Temple and Lehmann bounds for a well behind a barrier in the s wave

In the continuum in three dimensions, H = −∇² + V(r) (ħ = 1, mass ½), with V(r) = 3(r − 3)e^(−r). Bound the lowest level E with ℓ = 0, using N-term polynomials in r times r e^(−1.25r) or in r² times r e^(−0.5r²) as reduced radial functions. Errors are relative to the binding energy.

Bounds are rounded outwards (lower ones down, upper ones up). Errors and the gap come from the printed numbers.

Temple's bound, E ≥ ⟨H⟩ − σ²/(ρ − ⟨H⟩) with σ² = ⟨H²⟩ − ⟨H⟩², follows from (H − E)(H − ρ) ≥ 0. It needs a ρ above ⟨H⟩ and no higher than the rest of this sector's spectrum. Bargmann's limit on the number of levels, ∫ r max(−V, 0) dr ≈ 3.747, doesn't exclude a second one, but a validated node count does, so ρ = 0. For reference, node counting gives −0.8468100 < E < −0.8468099. The tables give the N-term Ritz upper bound, that state's variance and Temple bound, and Lehmann's lower bound. Brackets give errors from the middle of the node count's interval.

For u = r e^(−1.25r), Hu/u = 2.5/r − 1.5625 − 9e^(−r) + 3r e^(−r). ⟨1/r⟩ = 5/4 = 1.25, ⟨e^(−r)⟩ = 125/343 ≈ 0.3644315 and ⟨r e^(−r)⟩ = 750/2401 ≈ 0.3123698, so ⟨H⟩ ≈ −0.780274. The square is 6.25/r² − 7.8125/r + 2.44140625 − 45e^(−r)/r + 43.125e^(−r) − 9.375r e^(−r) + 81e^(−2r) − 54r e^(−2r) + 9r²e^(−2r), so ⟨H²⟩ ≈ 19.53125 − 9.76563 + 2.44141 − 28.69898 + 15.71611 − 2.92847 + 13.88889 − 6.17284 + 0.91449 ≈ 4.9262 and σ² ≈ 4.3174. Temple subtracts 4.3174/0.78027 ≈ 5.533.
With u normalized and ru added, the matrices of 1, H and H² are S ≈ [[1, 1.2], [1.2, 1.92]], H ≈ [[−0.780274, −1.11535], [−1.11535, −0.682972]] and G ≈ [[4.92624, −2.93364], [−2.93364, 5.40305]]. From the unrounded entries, Ritz's equation is λ² − 1.03278λ − 1.48144 ≈ 0. Lehmann's bound, the best Temple bound in the span, is the root below ρ of det(G − ρH − λ(H − ρS)), here λ² − 19.8629λ − 25.3279 ≈ 0.
N | Ritz | its σ² | its Temple bound | Lehmann
1 | −0.780 (7.9%) | 4.32 | −6.32 (646%) | −6.32 (646%)
2 | −0.805 (4.9%) | 2.127 | −3.45 (307%) | −1.203 (42%)
3 | −0.830 (2.0%) | 0.725 | −1.704 (101%) | −0.980 (16%)
4 | −0.8437 (0.37%) | 0.0984 | −0.961 (13%) | −0.859 (1.4%)
6 | −0.846765 (0.0053%) | 0.00938 | −0.858 (1.3%) | −0.8502 (0.40%)
8 | −0.846779 (0.0037%) | 0.00766 | −0.8559 (1.1%) | −0.84781 (0.12%)
At N = 8 (90 ms), the Ritz state's innermost 1% of probability carries 91% of σ², and its outermost 1% carries under 1%.

For u = r e^(−0.5r²), Hu/u = 3 − r² − 9e^(−r) + 3r e^(−r). ⟨r²⟩ = 3/2 = 1.5, ⟨e^(−r)⟩ ≈ 0.359346 and ⟨r e^(−r)⟩ ≈ 0.333016, so ⟨H⟩ ≈ −0.735066. The square is 9 − 6r² + r⁴ − 54e^(−r) + 18r e^(−r) + 18r²e^(−r) − 6r³e^(−r) + 81e^(−2r) − 54r e^(−2r) + 9r²e^(−2r), so ⟨H²⟩ ≈ 9.0000 − 9.0000 + 3.7500 − 19.4047 + 5.9943 + 6.7052 − 2.8787 + 12.5041 − 6.4174 + 1.0145 ≈ 1.2673 and σ² ≈ 0.7270. Temple subtracts 0.7270/0.7351 ≈ 0.9890.
Adding r²u gives S ≈ [[1, 1.5], [1.5, 3.75]], H ≈ [[−0.735066, −1.16327], [−1.16327, 1.1834]] and G ≈ [[1.26731, 2.07936], [2.07936, 12.8312]]. From the unrounded entries, Ritz's equation is λ² − 1.27781λ − 1.48205 ≈ 0. Lehmann's is λ² − 1.39192λ − 5.36976 ≈ 0.
N | Ritz | its σ² | its Temple bound | Lehmann
1 | −0.735 (13%) | 0.727 | −1.725 (104%) | −1.725 (104%)
2 | −0.735 (13%) | 0.7326 | −1.732 (105%) | −1.724 (104%)
3 | −0.829 (2.1%) | 0.235 | −1.113 (31%) | −1.096 (29%)
4 | −0.829 (2.1%) | 0.230 | −1.107 (31%) | −1.073 (27%)
6 | −0.8422 (0.54%) | 0.0967 | −0.958 (13%) | −0.943 (11%)
8 | −0.8452 (0.19%) | 0.0488 | −0.903 (6.6%) | −0.897 (5.9%)
At N = 8 (1.8 s), the Ritz state's innermost 1% of probability carries 37% of σ², and its outermost 1% carries 6%.

With ρ = 0, the tables give at best −0.84781 ≤ E ≤ −0.846779, a gap of 0.12%.